Building Bazley's bound for ¹Σ⁺, ³Σ⁺ and ³Π in Li₂He⁶⁺ (line with spacings R and 3R/2, R = 1 bohr)

Two electrons move in the continuum around fixed nuclei: Li(1), Li(2) and He lie on a line in that order, with spacings R and 3R/2, where R = 1. In atomic units Ĥ = h₁ + h₂ + 1/r₁₂, with h = −∇²/2 − 3/r_Li(1) − 3/r_Li(2) − 2/r_He. Energies omit the nuclear repulsion, 9/1 + 6/1.5 + 6/2.5 = 15.4. The point group is C∞v, of whose rotations about the z axis only multiples of 45° are used to sort the states. In each of the sectors ¹Σ⁺ (totally symmetric), ³Σ⁺ and ³Π (transforming like x), the levels are E₀ ≤ E₁ ≤ …, with each multiplet counted once. Which configurations carry the lower bound on E₀?

Bounds are rounded outwards (lower ones down, upper ones up). Gaps and percentages come from the printed numbers.

The states of h below −2.3 are counted by the eigenvalues above 1 of its Birman–Schwinger kernel. Expanding that in 1518 Sturmians, with a bound on the rest, shows that eigenvalue number 16 is at most 0.964, so there are only 15: 7×σ + 3×π + δ. Gaussian orbitals |i⟩ approximate those, and 2×π + 4×σ more, marked °, allow for correlation. Bounds on their residuals prove h ≥ Σ eᵢ|i⟩⟨i| − 2.3(1 − P), where P projects on all 23. These are the main ones used below, with their radius about the centre of charge, their mean inverse distance from each kind of centre (which shows where they sit) and their e:

orbital | √⟨r²⟩ | ⟨1/r_Li(1)⟩ | ⟨1/r_Li(2)⟩ | ⟨1/r_He⟩ | e
1σ | 0.739 | 1.78 | 2.38 | 0.56 | −9.281
2σ | 0.977 | 2.37 | 1.83 | 0.55 | −7.405
3σ | 1.50 | 0.52 | 0.87 | 1.99 | −5.195
1π | 1.22 | 0.92 | 1.05 | 0.53 | −4.471
4σ | 1.7 | 0.78 | 0.83 | 0.59 | −3.621
2π | 1.7 | 0.70 | 0.71 | 0.65 | −3.186
5σ | 1.8 | 0.91 | 0.89 | 0.57 | −3.126
6σ | 2.0 | 0.80 | 0.75 | 0.77 | −2.831
3π | 2.4 | 0.53 | 0.63 | 0.45 | −2.466
7σ | 2.6 | 0.42 | 0.52 | 0.69 | −2.393
4π° | 1.6 | 1.41 | 0.86 | 0.47 | −1.817
8σ° | 1.8 | 1.54 | 1.05 | 0.92 | −1.573
9σ° | 1.5 | 1.90 | 1.41 | 0.55 | −1.170
5π° | 1.7 | 0.77 | 1.49 | 0.52 | −0.937
11σ° | 1.9 | 0.52 | 1.31 | 2.42 | −0.314

Without repulsion a configuration has its bare energy, the sum of its e. A state with an electron outside P is only known to lie above −9.281 − 2.3 = −11.581, a ceiling on every bound from these orbitals. Bazley's projection restores part of the repulsion: by Cauchy–Schwarz, 1/r₁₂ is at least the operator that is (Q r₁₂ Q)⁻¹ on a set Q of configurations and 0 elsewhere, so that replacement lowers every level. A bound is set either by an eigenvalue of the matrix inside Q or by something left outside. Q starts from the lowest configuration. Each later step adds the lowest one outside if that holds the bound down, and otherwise the one that gains most at that step. The first few give a certificate: with their bare energies D on a diagonal and a rounded matrix M ≥ Q r₁₂ Q, completing squares in D + M⁻¹ − x leaves as many negative ones as there are eigenvalues below x. That is done with the exact M⁻¹ and shown rounded, without terms under 0.0005, and rounding M and x can leave it a little below the table's row for the same configurations. The conclusions use each table's last row, and not these short certificates.

¹Σ⁺ has 11·12/2 (σ⊗σ) + 5·6/2 (π⊗π) + 1·2/2 (δ⊗δ) = 82 configurations. From above, 256 correlated Gaussians give −17.0586, which leaves 1.5034 to recover from bare (1σ)².

added to Q | its bare energy | bound set by | E₀ ≥ | recovered
(1σ)² | −9.281 − 9.281 = −18.562 | Q's matrix | −17.350 | 80.6%
(2σ)² | −7.405 − 7.405 = −14.810 | Q's matrix | −17.291 | 84.5%
1σ 4σ | −9.281 − 3.621 = −12.902 | Q's matrix | −17.269 | 86.0%
1σ 8σ° | −9.281 − 1.573 = −10.854 | Q's matrix | −17.249 | 87.3%
1σ 3σ | −9.281 − 5.195 = −14.476 | Q's matrix | −17.237 | 88.1%
1σ 11σ° | −9.281 − 0.314 = −9.595 | Q's matrix | −17.231 | 88.5%
1σ 7σ | −9.281 − 2.393 = −11.674 | Q's matrix | −17.226 | 88.9%
all 82 |  | Q's matrix | −17.152 | 93.8%

For the first three, with x = −17.272:

rows of M | rows of M⁻¹, to four decimals | diagonal of D + M⁻¹ − x
0.826  −0.233  −0.158 | 1.3207  0.3049  0.1258 | 0.0307
−0.233  1.006  0.008 | 0.3049  1.0645  0.0242 | 3.5265
−0.158  0.008  1.640 | 0.1258  0.0242  0.6218 | 4.9918

The quadratic form is about 4.992(v₃ + 0.025v₁ + 0.005v₂)² + 3.526(v₂ + 0.086v₁)² + 0.0013v₁². Outside Q nothing is below 1σ 2σ at −16.686, so E₀ ≥ −17.272, against the table's −17.269.

³Σ⁺ has 11·10/2 (σ⊗σ) + 5·4/2 (π⊗π) = 65 configurations. From above, 256 correlated Gaussians give −15.7327, which leaves 0.9533 to recover from bare 1σ 2σ.

added to Q | its bare energy | bound set by | E₀ ≥ | recovered
1σ 2σ | −9.281 − 7.405 = −16.686 | Q's matrix | −15.840 | 88.7%
2σ 5σ | −7.405 − 3.126 = −10.531 | Q's matrix | −15.830 | 89.8%
2σ 3σ | −7.405 − 5.195 = −12.600 | Q's matrix | −15.819 | 90.9%
2σ 9σ° | −7.405 − 1.170 = −8.575 | Q's matrix | −15.809 | 92.0%
2σ 4σ | −7.405 − 3.621 = −11.026 | Q's matrix | −15.804 | 92.5%
2σ 8σ° | −7.405 − 1.573 = −8.978 | Q's matrix | −15.798 | 93.2%
2σ 6σ | −7.405 − 2.831 = −10.236 | Q's matrix | −15.795 | 93.5%
all 65 |  | Q's matrix | −15.763 | 96.8%

For the first three, with x = −15.82:

rows of M | rows of M⁻¹, to four decimals | diagonal of D + M⁻¹ − x
1.182  −0.166  −0.170 | 0.8706  0.0923  0.0806 | 0.0046
−0.166  1.734  −0.192 | 0.0923  0.5925  0.0630 | 5.8815
−0.170  −0.192  2.055 | 0.0806  0.0630  0.4992 | 3.7192

The quadratic form is about 5.882(v₂ + 0.016v₁ + 0.011v₃)² + 3.718(v₃ + 0.021v₁)² + 0.0014v₁². Outside Q nothing is below 1σ 3σ at −14.476, so E₀ ≥ −15.82, against the table's −15.819.

³Π has 11·5 (σ⊗π) + 5·1 (π⊗δ) = 60 configurations. From above, 256 correlated Gaussians give −12.8875, which leaves 0.8645 to recover from bare 1σ 1π.

added to Q | its bare energy | bound set by | E₀ ≥ | recovered
1σ 1π | −9.281 − 4.471 = −13.752 | Q's matrix | −12.991 | 88.0%
1σ 3π | −9.281 − 2.466 = −11.747 | Q's matrix | −12.974 | 90.0%
1σ 5π° | −9.281 − 0.937 = −10.218 | Q's matrix | −12.965 | 91.0%
1π 4σ | −4.471 − 3.621 = −8.092 | Q's matrix | −12.957 | 92.0%
2σ 2π | −7.405 − 3.186 = −10.591 | Q's matrix | −12.950 | 92.8%
1σ 4π° | −9.281 − 1.817 = −11.098 | Q's matrix | −12.945 | 93.3%
2σ 4π° | −7.405 − 1.817 = −9.222 | Q's matrix | −12.942 | 93.7%
all 60 |  | Q's matrix | −12.915 | 96.8%

For the first three, with x = −12.966:

rows of M | rows of M⁻¹, to four decimals | diagonal of D + M⁻¹ − x
1.314  −0.293  −0.115 | 0.7988  0.1278  0.1058 | 0.0128
−0.293  2.275  −0.536 | 0.1278  0.5000  0.1865 | 1.7190
−0.115  −0.536  1.516 | 0.1058  0.1865  0.7336 | 3.4816

The quadratic form is about 3.482(v₃ + 0.030v₁ + 0.054v₂)² + 1.709(v₂ + 0.071v₁)² + 0.0008v₁². Outside Q nothing is below 1σ 2π at −12.467, so E₀ ≥ −12.966, against the table's −12.965.

Taking out of the full Q every configuration with an orbital of one symmetry lowers the bounds by:

orbitals | ¹Σ⁺ | ³Σ⁺ | ³Π
σ | 1.410 (to bare (1σ)²) | 0.923 (to bare 1σ 2σ) | 0.837 (to bare 1σ 1π)
π | 0.031 | 0.005 | 0.837 (to bare 1σ 1π)
δ | under 0.001 | unused | 0.004

The full bounds took 9.4 s. In the vector that attains each (uncertified), the slack comes from the projected repulsion and from replacing h by e. Those two parts reach from the unrounded bound up to that vector's own true energy, and so need not add up to the gap to the Gaussians' upper bound. That gap is also given relative to the ionization energy (the ion's ground energy, from a separate trial function, less this level's upper bound: −9.273 + 17.058 = 7.785 for ¹Σ⁺, −9.273 + 15.732 = 6.459 for ³Σ⁺, −9.273 + 12.887 = 3.614 for ³Π).

sector | leading weights | true − projected repulsion | ⟨h₁ + h₂⟩ − bare | gap
¹Σ⁺ | (1σ)² 0.981, (2σ)² 0.010, 1σ 2σ 0.0029 | 1.4208 − 1.3328 = 0.0880 | 0.0168 | 0.0934 (1.2%)
³Σ⁺ | 1σ 2σ 0.996, 1σ 3σ 0.00096, 2σ 3σ 0.00066 | 0.9228 − 0.9081 = 0.0147 | 0.0167 | 0.0303 (0.47%)
³Π | 1σ 1π 0.988, 1σ 3π 0.0063, 1σ 2π 0.0016 | 0.8271 − 0.8078 = 0.0193 | 0.0122 | 0.0275 (0.76%)